Which solvable potential comes closest to the Haken exciton potential?

In the continuum in three dimensions, H = −½∇² + V(r) in atomic units, with V(r) = −(1 + 0.5(e^(−0.5r) + e^(−r)))/r. With n radial nodes, bound the levels (n = 0, ℓ = 1), (n = 1, ℓ = 0), (n = 1, ℓ = 1) and (n = 2, ℓ = 0) by pointwise comparison with solvable potentials. Errors, in brackets, are relative to the binding energy.

Bounds are rounded outwards (lower ones down, upper ones up). Errors and the gap come from the printed numbers.

Let U be V plus the centrifugal term. If U − W ≥ c everywhere, min–max puts each level above c plus W's level, and U − W ≤ c puts it below. Each c is proved in interval arithmetic, for rounded parameters. Only some of the forms tried are listed. On each side the last is the best, leaving aside any that barely improves on a simpler one. Errors are measured from the middle of the node count's interval.

For n = 0, ℓ = 1, U = −(1 + 0.5(e^(−0.5r) + e^(−r)))/r + 1/r², and a validated node count gives −0.17877 < E < −0.17876.
- The Kratzer form, W = ½[s(s − 1)/r² − b/r], has the level ½[−b²/(2n + 2s)²]. With s = 1.55 and b = 1.93: W = 0.42625/r² − 0.965/r and U − W ≥ −0.0016, tightest at r ≈ 1.7 and 33. Adding ½[−(1.93/3.1)²] ≈ −0.1938 gives E ≥ −0.196 (9.6%).
- The Eckart form, W = ½[s(s − 1)α²/sinh²(αr) − bα coth(αr)], has the level ½[−b²/(2n + 2s)² − α²(n + s)²] if b > 2α(n + s)². With α = 0.21, s = 1.84 and b = 2.84: W = 0.03408048/sinh²(0.21r) − 0.2982 coth(0.21r) and U − W ≥ 0.18972, tightest at r ≈ 1.2 and 4.1. Adding ½[−(2.84/3.68)² − 0.3864²] ≈ −0.37244 gives E ≥ −0.1828 (2.3%).
- The oscillator form, W = ½[s(s − 1)/r² + b²r²], has the level ½[b(4n + 2s + 1)]. With s = 2 and b = 0.0828: W = 1/r² + 0.00342792r² and U − W ≤ −0.2916, tightest at r ≈ 5.5. Adding ½[0.0828·5] ≈ 0.2070 gives E ≤ −0.084 (53%).
- Coulomb, with s = 2 and b = 2.8: W = 1/r² − 1.4/r and U − W ≤ 0.0881, tightest at r ≈ 2.9. Adding ½[−(2.8/4)²] ≈ −0.2450 gives E ≤ −0.156 (13%).
- From above, the search found no gain from moving s away from 2 in the Coulomb and oscillator forms.
The gap is 15%. This is how far the two best curves lie from U:
r | 0.98 | 1.8 | 3.2 | 5.2 | 7.8
probability inside r | 2% | 14% | 49% | 85% | 98%
Eckart, below | 0.0030 | 0.0031 | 0.0011 | 0.0017 | 0.0132
Coulomb, above | 0.1840 | 0.0247 | 0.0010 | 0.0188 | 0.0381

For n = 1, ℓ = 0, U = −(1 + 0.5(e^(−0.5r) + e^(−r)))/r, and a validated node count gives −0.2097 < E < −0.2096.
- Eckart, with α = 0.3, s = 0.97 and b = 3.74: W = −0.0013095/sinh²(0.3r) − 0.561 coth(0.3r) and U − W ≥ 0.4035, tightest at r ≈ 0.25 and 3.6. Adding ½[−(3.74/3.94)² − 0.591²] ≈ −0.6252 gives E ≥ −0.222 (5.9%).
- Coulomb, with s = 1 and b = 2.8: W = −1.4/r and U − W ≤ 0.0881, tightest at r ≈ 2.9. Adding ½[−(2.8/4)²] ≈ −0.2450 gives E ≤ −0.156 (26%).

For n = 1, ℓ = 1, U = −(1 + 0.5(e^(−0.5r) + e^(−r)))/r + 1/r², and a validated node count gives −0.06712 < E < −0.06711.
- Kratzer, with s = 1.49 and b = 1.86: W = 0.36505/r² − 0.93/r and U − W ≥ −0.00212, tightest at r ≈ 1.9 and 18. Adding ½[−(1.86/4.98)²] ≈ −0.06975 gives E ≥ −0.0719 (7.1%).
- Eckart, with α = 0.066, s = 1.66 and b = 2.17: W = 0.0023862168/sinh²(0.066r) − 0.07161 coth(0.066r) and U − W ≥ 0.0287, tightest at r ≈ 1.4 and 10. Adding ½[−(2.17/5.32)² − 0.17556²] ≈ −0.09860 gives E ≥ −0.0699 (4.1%).
- Oscillator, with s = 2 and b = 0.011: W = 1/r² + 0.0000605r² and U − W ≤ −0.07419, tightest at r ≈ 20. Adding ½[0.011·9] ≈ 0.04950 gives E ≤ −0.0246 (63%).
- Coulomb, with s = 2 and b = 2.07: W = 1/r² − 1.035/r and U − W ≤ 0.00328, tightest at r ≈ 8.7. Adding ½[−(2.07/6)²] ≈ −0.05951 gives E ≤ −0.0562 (16%).

For n = 2, ℓ = 0, U = −(1 + 0.5(e^(−0.5r) + e^(−r)))/r, and a validated node count gives −0.07510 < E < −0.07509.
- Eckart, with α = 0.14, s = 0.92 and b = 3.46: W = −0.00072128/sinh²(0.14r) − 0.2422 coth(0.14r) and U − W ≥ 0.17309, tightest at r ≈ 9.2. Adding ½[−(3.46/5.84)² − 0.4088²] ≈ −0.25907 gives E ≥ −0.0860 (15%).
- Coulomb, with s = 1 and b = 2.07: W = −1.035/r and U − W ≤ 0.00328, tightest at r ≈ 8.7. Adding ½[−(2.07/6)²] ≈ −0.05951 gives E ≤ −0.0562 (25%).

By these comparisons, the step from (n = 1, ℓ = 0) up to (n = 0, ℓ = 1) is between −0.027 and 0.066, which leaves their order open.